Weighted cluster bounds for the t–J model on the distorted diamond chain at n = 8/9

Spin-½ electrons move on an infinite one-dimensional lattice with sites A, B and C in each cell, and the operators c are projected so that no site is doubly occupied. Each cell's bonds, with the far end's cell offset in brackets, are of two types:
  α (strong sides): A–B, C–A(1), with t = 1, J = 0.4
  β (weak sides): A–C, B–A(1), with t = 0.5, J = 0.1
Coordination numbers are 4 for A, and 2 for B and C.

  H = Σ_bonds [−t T_ij + J(S_i·S_j − (1/4) n_i n_j)],

with T_ij = Σ_σ (c†_iσ c_jσ + h.c.), n_i = n_i↑ + n_i↓ and S_i the spin at i. There are n = 8/9 electrons per site, or 8/3 per cell, and e is the ground-state energy per site. How well do clusters of 2 to 10 sites bound e from below?

Bounds are rounded outwards (lower ones down, upper ones up), and levels are rounded down unless marked “about”. Unless stated otherwise, gaps and percentages come from the printed numbers.

Single bonds. Sharing each site's terms equally among its bonds writes H − μ Σ n_i, with μ = 1.6, as a sum of two-site operators h.
  α, 2 per cell (1 = A, 2 = B): h = −T_12 + 0.4 S_1·S_2 − 0.1 n_1 n_2 − 0.4 n_1 − 0.8 n_2. With N = 0 to 2 electrons the lowest levels are 0, −0.6 − 0.2√26 ≥ −1.6199 and −1.6.
  β, 2 per cell (1 = A, 2 = C): h = −0.5 T_12 + 0.1 S_1·S_2 − 0.025 n_1 n_2 − 0.4 n_1 − 0.8 n_2. The levels are 0, −0.6 − 0.1√29 ≥ −1.1386 and −1.3.
A cell has ⟨Σ n_i⟩ = 8/3, so e ≥ [2 × (−1.6199) + 2 × (−1.3) + 1.6 × 8/3]/3 ≥ −0.5244.

Upper bounds come from trial states. Uncorrelated sites, filled at random, have energy −16/243. A Fermi sea with one fixed spin direction on each site in a tripled cell (a net spin of 0.22 per site, densities that differ by up to 0.51 on equivalent sites) gives e ≤ −0.28251. Matrix-product states of bond dimension 16, 40 and 100 give e ≤ −0.36604, −0.36662 and −0.36672. A gap is the distance from a lower bound to −0.36672, relative to the energy −16/243 + 0.36672 ≈ 0.30088 gained over the uncorrelated sites.

Anderson's clusters. Averaging a ground state over the lattice's symmetries keeps its energy and gives equivalent terms equal means. The equivalent sites are B ~ C. So if a cluster operator h has the same total coefficient, for each type of term, as one cell of H − μ Σ n_i, then 3e − (8/3)μ = ⟨h⟩, which is at least the lowest level λ of h over all sectors of particle number and Sᶻ. Each bound has its own best μ, and a cluster's means refer to a mixture of the lowest states of h with the right density. The table gives the lower bound on e when each total is shared equally, and when the shares are optimized. Sites are named by position, so B1 is site B of cell 1.
row | sites | shape | bonds | largest sector | equal weights | optimized | gap | seconds
(a) | A0 B0 C0 | path | 1α 1β | 6 | −0.46008 | −0.45635 | 30% | <0.1
(b) | A0 B0 A1 | path | 1α 1β | 6 | −0.45976 | −0.45915 | 31% | <0.1
(c) | A0 B0 C0 A1 | 4-ring | 2α 2β | 12 | −0.42046 | −0.42046 | 18% | <0.1
(d) | A0 B0 C0 A1 B1 | 4-ring, one dangling site | 3α 2β | 30 | −0.39820 | −0.38357 | 5.6% | 0.2
(e) | C0 A1 B1 C1 A2 B2 | 4-ring, two dangling sites | 4α 2β | 90 | −0.39214 | −0.37992 | 4.4% | 0.1
(f) | A0 B0 C0 A1 B1 C1 | 4-ring, two dangling sites | 3α 3β | 90 | −0.41543 | −0.38111 | 4.8% | 0.2
(g) | A0 B0 C0 A1 B1 C1 A2 | two 4-rings | 4α 4β | 210 | −0.41066 | −0.37745 | 3.6% | 0.4
(h) | A0 B0 C0 A1 B1 C1 A2 B2 | two 4-rings, one dangling site | 5α 4β | 560 | −0.39485 | −0.37581 | 3.0% | 1
(i) | C0 A1 B1 C1 A2 B2 C2 A3 B3 | two 4-rings, two dangling sites | 6α 4β | 1680 | −0.38867 | −0.37489 | 2.7% | 2
(j) | A0 B0 C0 A1 B1 C1 A2 B2 C2 | two 4-rings, two dangling sites | 5α 5β | 1680 | −0.40128 | −0.37492 | 2.7% | 7
(k) | A0 B0 C0 A1 B1 C1 A2 B2 C2 A3 | three 4-rings | 6α 6β | 4200 | −0.39833 | −0.37216 | 1.8% | 8
With equal weights (f), (g), (h), (j) and (k) each lose to some smaller cluster. Optimized, (d) with 5 sites beats every equal-weight row.

Number the sites as listed, from 1. Row (a) has bonds α 12, β 13. Its optimized weights, at μ = 1.53, round to
  h = −2 T_12 − T_13 + 0.8 S_1·S_2 + 0.2 S_1·S_3 − 0.2 n_1 n_2 − 0.05 n_1 n_3 − 1.53 n_1 − 1.86 n_2 − 1.2 n_3.
With 0, 1, 2, … electrons the lowest levels are about 0.00, −3.88, −5.446, −5.451. The proved minimum gives e ≥ [−5.45056 + 1.53 × 8/3]/3 ≥ −0.45686. A separate certificate, not shown, has less rounded coefficients, and its own minimum over all particle numbers gives −0.45635.

Row (d) has bonds α 12 34 45, β 13 24. Its optimized weights, at μ = 1.34, round to
  h = −0.81 T_12 − 0.85 T_34 − 0.34 T_45 − 0.38 T_13 − 0.62 T_24 + 0.1 S_1·S_2 + 0.4 S_3·S_4 + 0.3 S_4·S_5 + 0.09 S_1·S_3 + 0.11 S_2·S_4 − 0.17 n_1 n_2 − 0.25 n_3 n_4 + 0.22 n_4 n_5 + 0.01 n_1 n_3 − 0.06 n_2 n_4 − 0.56 n_1 − 0.78 n_4 − 1.21 n_2 − 0.97 n_3 − 0.5 n_5.
The levels are about 0.00, −2.28, −3.90, −4.49, −4.724, −4.724. The proved minimum gives e ≥ [−4.72441 + 1.34 × 8/3]/3 ≥ −0.38370. A separate certificate with less rounded coefficients gives −0.38357.

Row (e) has bonds α 12 23 45 56, β 24 35. Its optimized weights, at μ = 1.34, round to
  h = −0.47(T_12 + T_56)/2 − 1.53(T_23 + T_45)/2 − (T_24 + T_35)/2 + 0.29(S_1·S_2 + S_5·S_6)/2 + 0.51(S_2·S_3 + S_4·S_5)/2 + 0.2(S_2·S_4 + S_3·S_5)/2 + 0.4(n_1 n_2 + n_5 n_6)/2 − 0.6(n_2 n_3 + n_4 n_5)/2 − 0.05(n_2 n_4 + n_3 n_5)/2 − 1.34(n_2 + n_5)/2 − 0.84(n_1 + n_6)/2 − 1.84(n_3 + n_4)/2.
The levels are about 0.00, −2.08, −3.59, −4.15, −4.58, −4.713, −4.713. The proved minimum gives e ≥ [−4.71314 + 1.34 × 8/3]/3 ≥ −0.37994. A separate certificate with less rounded coefficients gives −0.37992.

Row (i) has bonds α 12 23 45 56 78 89, β 24 35 57 68. In its certificate, at μ = 1.32, h is the sum over rows of the coefficient times the average of the operators.
operators | equal share | mean at equal shares (uncertified) | optimized coefficient, rounded
T_ij on α bonds, total −2:
  T_12, T_89 | 1/3 | 0.09 | −0.13
  T_23, T_78 | 1/3 | 0.16 | −0.84
  T_45, T_56 | 1/3 | 0.40 | −1.03
T_ij on β bonds, total −1:
  T_24, T_68 | 1/2 | 0.19 | −0.41
  T_35, T_57 | 1/2 | 0.31 | −0.59
S_i·S_j on α bonds, total 0.8:
  S_1·S_2, S_8·S_9 | 1/3 | −0.56 | 0.11
  S_2·S_3, S_7·S_8 | 1/3 | −0.26 | 0.18
  S_4·S_5, S_5·S_6 | 1/3 | −0.21 | 0.51
n_i n_j on α bonds, total −0.2:
  n_1 n_2, n_8 n_9 | 1/3 | 0.89 | 0.38
  n_2 n_3, n_7 n_8 | 1/3 | 0.81 | −0.28
  n_4 n_5, n_5 n_6 | 1/3 | 0.57 | −0.3
S_i·S_j on β bonds, total 0.2:
  S_2·S_4, S_6·S_8 | 1/2 | −0.07 | 0.1
  S_3·S_5, S_5·S_7 | 1/2 | −0.06 | 0.1
n_i n_j on β bonds, total −0.05:
  n_2 n_4, n_6 n_8 | 1/2 | 0.76 | 0.01
  n_3 n_5, n_5 n_7 | 1/2 | 0.62 | −0.06
n_i on A, total −1.32:
  n_2, n_8 | 2/3 | 0.91 | −0.85
  n_5 | 1/3 | 0.71 | −0.47
n_i on B and C, total −2.64:
  n_1, n_9 | 1/3 | 0.98 | −0.46
  n_3, n_7 | 1/3 | 0.90 | −1.09
  n_4, n_6 | 1/3 | 0.85 | −1.09
The levels are about 0.00, −1.44, −2.53, −3.37, −4.01, −4.29, −4.52, −4.629, −4.645, −4.638. The proved minimum gives e ≥ [−4.64473 + 1.32 × 8/3]/3 = −0.37491. A separate certificate with less rounded coefficients gives −0.37489. Equal weights let ⟨S_4·S_5⟩ exceed ⟨S_1·S_2⟩ by 0.35, and the optimum brings both to about −0.35.

Reweighting (i) gains 0.01378, or 63% of its gap at equal weights. By the unrounded bounds of separate runs, reweighting only S_i·S_j gives 76% of that gain, only n_i n_j gives 70%, only n_i gives 70% and only T_ij gives 63%. Reweighting all but S_i·S_j gives 78%, all but n_i n_j gives over 99%, all but n_i gives over 99% and all but T_ij gives 89%.

The gap 0.00817 of (i) splits among the terms of H by the difference of their uncertified means:
term | coefficient per site | mean in the bound | in the best trial state | part of the gap
T_ij on α bonds | −2/3 | 0.2259 | 0.2240 | 0.0013
T_ij on β bonds | −1/3 | 0.1919 | 0.1689 | 0.0077
S_i·S_j on α bonds | 4/15 | −0.3538 | −0.3543 | −0.0001
n_i n_j on α bonds | −1/15 | 0.7568 | 0.7572 | −0.00003
S_i·S_j on β bonds | 1/15 | −0.0431 | −0.0519 | −0.0006
n_i n_j on β bonds | −1/60 | 0.7568 | 0.7585 | −0.00003

Result: −0.37216 ≤ e ≤ −0.36672, a gap of 1.8%. The lower bound comes from row (k), by a separate certificate that is not shown. The best mean-field energy found, −0.28251, is too high by 0.08421 to 0.08965.